Lower bounds from spin-reflection positivity for an acyclic C₆H₈ non-Kekulé diradical in the Pariser–Parr–Pople model

The molecule is C₆H₈, with the SMILES [CH2]C([CH2])=CC=C. Its six carbons, numbered in that order, have one π orbital each, and the five bonds are 1–2–3, 4–5–6 and 2–4. The Hamiltonian is H = −t Σ hᵢⱼ + U Σ nᵢ↑nᵢ↓ + Σ Vᵢⱼ(nᵢ − 1)(nⱼ − 1), where hᵢⱼ = Σσ (c†ᵢσ cⱼσ + h.c.) hops along a bond. Here t = 2.4 eV and U = 11.13 eV. The geometry is idealized as flat, with bonds of 1.4 Å and 120° angles; 1–2–4–5 and 2–4–5–6 are trans. The last sum has each pair of atoms once. At r Å apart, Vᵢⱼ is the Mataga–Nishimoto form U/(1 + Ur/14.4) rounded to 0.01 eV, which at the shortest distances gives 5.35 eV at 1.40 Å, 3.87 eV at 2.425 Å and 3.52 eV at 2.80 Å.

E(M) is the lowest energy of this finite lattice model with six π electrons and Sᶻ = M, that is, with total spin at least M. We certify these energies and the spin gap.

Bounds are rounded outwards (lower ones down, upper ones up), unless marked ≈. Differences and percentages come from the printed numbers, and errors marked < are rounded up.

Atoms 1, 3, 4 and 6 form one sublattice, against two in the other, and we start from half the difference, M = 1. Exchange particles and holes for the down spins, with a sign on one sublattice. A state becomes a 15×15 matrix W, indexed by the occupations a of four up electrons and b of four down holes. H acts as L(W) = TW + WT + D∘W, where T is the spinless hopping, ∘ multiplies entries, and D(a, b) = ½Σᵢⱼ Vᵢⱼ(aᵢ − bᵢ)(aⱼ − bⱼ) with Vᵢᵢ = 11.13 eV. Moving one electron from atom 1 to 2 costs D = 11.13 − 5.35 = 5.78 eV. The matrix V has no eigenvalue below 4.79 eV, so the cross term −a·Vb is minus a Gram matrix.

Replacing a Hermitian W by |W| can't raise that term and changes no other, so some lowest state has W₀ ⪰ 0 (Lieb). If W ≻ 0 and L(W) ⪰ eW, then E(1) tr(W₀W) = tr(W₀L(W)) ≥ e tr(W₀W). This matrix form of Barta's bound needs only 15×15 factorizations for 225 amplitudes. The Hückel levels are ±4.565, ±2.821 and 0 (twice) eV. W = 1 has L(W) = 2T, so the lowest four give e ≈ 2×(−7.386) = −14.772 eV. The best determinant found gives −8.09218 eV and a converged Lanczos vector −8.90074 eV. Errors below are measured from the latter, as shares of the correlation energy between the two, 0.80856 eV.

The matrix exp(−βT) is a projected spin-density-wave state, and multiplying its entries by exp(−gD), a Jastrow factor, keeps it positive (β and g are in 1/eV). With tr W² = 1 and δ = 10⁻⁷ added to the diagonal, the largest e and the Rayleigh quotient bracket E(1) (a dash is below −100):

β | g = 0 | g = 0.02 | g = 0.05 | g = 0.07 | g = 0.1
0.15 | [−10.7, −6.3] | [−11.0, −5.9] | [−11.4, −5.3] | [−11.7, −4.9] | [−12.0, −4.3]
0.3 | [−29, −7.98] | [−12.6, −7.96] | [−9.83, −7.7] | [−10.1, −7.4] | [−10.6, −6.8]
0.4 | [−83, −8.09] | [−28, −8.28] | [−10.0, −8.30] | [−9.59, −8.15] | [−10.0, −7.7]
0.7 | [–, −7.6] | [−65, −8.16] | [−17.9, −8.62] | [−11.3, −8.74] | [−9.67, −8.64]
1.5 | [–, −7.1] | [−82, −7.7] | [−32, −8.41] | [−24, −8.65] | [−18.0, −8.74]
3 | [–, −7.1] | [–, −7.7] | [−42, −8.37] | [−36, −8.63] | [−36, −8.73]

The best lower bound here, at β = 0.4 and g = 0.07, errs by 85%, and the best upper bound, at β = 1.5 and g = 0.1, by 20%. The latter state's own lower bound is worse than that of W = 1. Lanczos vectors grown from W = 1 needn't be positive, so δ is tuned for their lower bounds.

steps | least eigenvalue of W | δ | E(1) ≥ | error | E(1) ≤ | error
4 | −0.002 | 0.1 | −9.91 | 125% | −8.209 | 86%
8 | 5×10⁻⁴ | 0.03 | −9.14 | 30% | −8.8963 | 0.55%
12 | 0.002 | 0.003 | −8.951 | 6.2% | −8.90063 | 0.014%
16 | 0.002 | 3×10⁻⁴ | −8.9043 | 0.44% | −8.90074 | <0.002%

After 45 Lanczos steps, W's eigenvalues begin 0.942, 0.213, 0.153, 0.135 and 0.121. With δ = 10⁻⁷ it proves −8.90076 ≤ E(1) ≤ −8.90074 eV, in 0.02 s. Other sectors go the same way.

M | size of W | free electrons | E(M) ≥ | E(M) ≤ | E(M) − E(M − 1)
0 | 20 | −14.772 | −8.9008 | −8.9007 | –
1 | 15 | −14.772 | −8.9008 | −8.9007 | [−0.0001, 0.0001]
2 | 6 | −9.130 | −5.4351 | −5.4350 | [3.4656, 3.4658]
3 | 1 | 0.000 | 0.0000 | 0.0000 | [5.4350, 5.4351]

So E(1) belongs to a triplet, no state lies more than 0.0001 eV below it, and the lowest state of higher spin is 3.4656 to 3.4658 eV above it, against 5.642 eV for free electrons.